Spectral gap of a quantum graph with twelve vertices and 18 wires

The wires are AK, BC, CJ, DG, DI, EI, GH, GI, HL of length 1; AB, AD, BI, CE, DF, FJ of length 2; CI, EF, HJ of length 4. The Hamiltonian is −d²/dx², with ψ continuous and outgoing slopes that add up to zero at each vertex, so λ₁ = 0. Bound the gap λ₂. How far does it rise when two vertices are merged?

Bounds are rounded outwards (lower ones down, upper ones up). Percentages and ratios come from the printed bounds.

Cutting AK or HL disconnects the graph, so rearrangement compares it only with an interval of the same length 33 (Nicaise): λ₂ ≥ π²/1089 ≥ 0.00906.

From above, take ψ linear on each wire, with A = 10, B = 5, C = 1, D = 1, E = 0, F = −3, G = −2, H = −8, I = 1, J = −4, K = 12, L = −9.

wire | ℓ | ∫ψ′² | ∫ψ | ∫ψ²
AB | 2 | 25/2 | 15 | 350/3
AD | 2 | 81/2 | 11 | 74
AK | 1 | 4 | 11 | 364/3
BC | 1 | 16 | 3 | 31/3
BI | 2 | 8 | 6 | 62/3
CE | 2 | 1/2 | 1 | 2/3
CI | 4 | 0 | 4 | 4
CJ | 1 | 25 | −3/2 | 13/3
DF | 2 | 8 | −2 | 14/3
DG | 1 | 9 | −1/2 | 1
DI | 1 | 0 | 1 | 1
EF | 4 | 9/4 | −6 | 12
EI | 1 | 1 | 1/2 | 1/3
FJ | 2 | 1/2 | −7 | 74/3
GH | 1 | 36 | −5 | 28
GI | 1 | 9 | −1/2 | 1
HJ | 4 | 4 | −24 | 448/3
HL | 1 | 1 | −17/2 | 217/3
all | 33 | 709/4 | −5/2 | 1939/3

With its mean removed, λ₂ ≤ (709/4)/(1939/3 − (−5/2)²/33) = 23397/85291 ≤ 0.2744.

On all such functions, ∫ψ′² − 0.27∫ψ² has the diagonal (1.55, 1.55, 2.03, 2.46, 1.12, 0.53, 2.73, 1.71, 2.94, 1.12, 0.91, 0.91) and the off-diagonals −1.045 for ℓ = 1, −0.59 for ℓ = 2 and −0.43 for ℓ = 4. Of its pivots 1.55, 1.33, 1.21, 2.17, 0.828, 0.121, 1.45, 0.956, −40.9, 1.11, 0.063, 0.019, one is negative, so these functions' gap exceeds 0.27. The rest of a general ψ vanishes at the vertices, adds its energy without a cross term, and costs at least π²/16. By Cauchy–Schwarz, 1/λ₂ ≤ 1/0.27 + 16/π², so λ₂ ≥ 0.1877. Dividing the wires into equal elements, the same two arguments give:

length | nodes | lower | upper | width/upper | time
1 | 27 | 0.2338 | 0.2395 | 2.4% | 2 ms
1/2 | 60 | 0.2346 | 0.2361 | 0.64% | 4 ms
1/4 | 126 | 0.23478 | 0.23514 | 0.15% | 10 ms
1/8 | 258 | 0.234836 | 0.234924 | 0.037% | 50 ms

On a wire of length ℓ, a solution of energy k² is fixed by its end values, which allows an exact count. The number of levels below k² is Σ⌊kℓ/π⌋ plus the number of negative Gaussian pivots of the vertex matrix with diagonal Σ cot kℓ and off-diagonals −1/sin kℓ.

Here every kℓ is below π, so only the pivots count.

k | pivots, A to L | count
0.48461 | 3.27, 2.82, 2.47, 4.60, 1.60, −0.111, 8.16, 2.85, 49.3, 2.19, 0.158, 8.4×10⁻⁵ | 1
0.48462 | 3.27, 2.82, 2.47, 4.60, 1.60, −0.111, 8.16, 2.85, 49.2, 2.19, 0.158, −8.0×10⁻⁵ | 2

The count alone gives 0.2348468 ≤ λ₂ ≤ 0.2348566, and its lower bound is 26 times the first one.

Merging is one constraint, so the new gap lies between λ₂ and λ₃. The same count gives λ₃ ≤ 0.2618, and is repeated for eight of the 66 pairs, starting where the trial ψ differs most.

merged | trial ψ at its vertices | new λ₂ ≥ | new λ₂ ≤ | change of midpoint
K with L | 12, −9 | 0.26144 | 0.26145 | +11%
A with F | 10, −3 | 0.24203 | 0.24204 | +3.1%
D with L | 1, −9 | 0.25595 | 0.25596 | +9.0%
H with I | −8, 1 | 0.25532 | 0.25533 | +8.7%
B with E | 5, 0 | 0.23751 | 0.23752 | +1.1%
C with F | 1, −3 | 0.23630 | 0.23631 | +0.62%
A with K | 10, 12 | 0.23611 | 0.23612 | +0.54%
C with D | 1, 1 | 0.23485 | 0.23486 | unresolved

Among these, the largest rise is 11%, for K with L.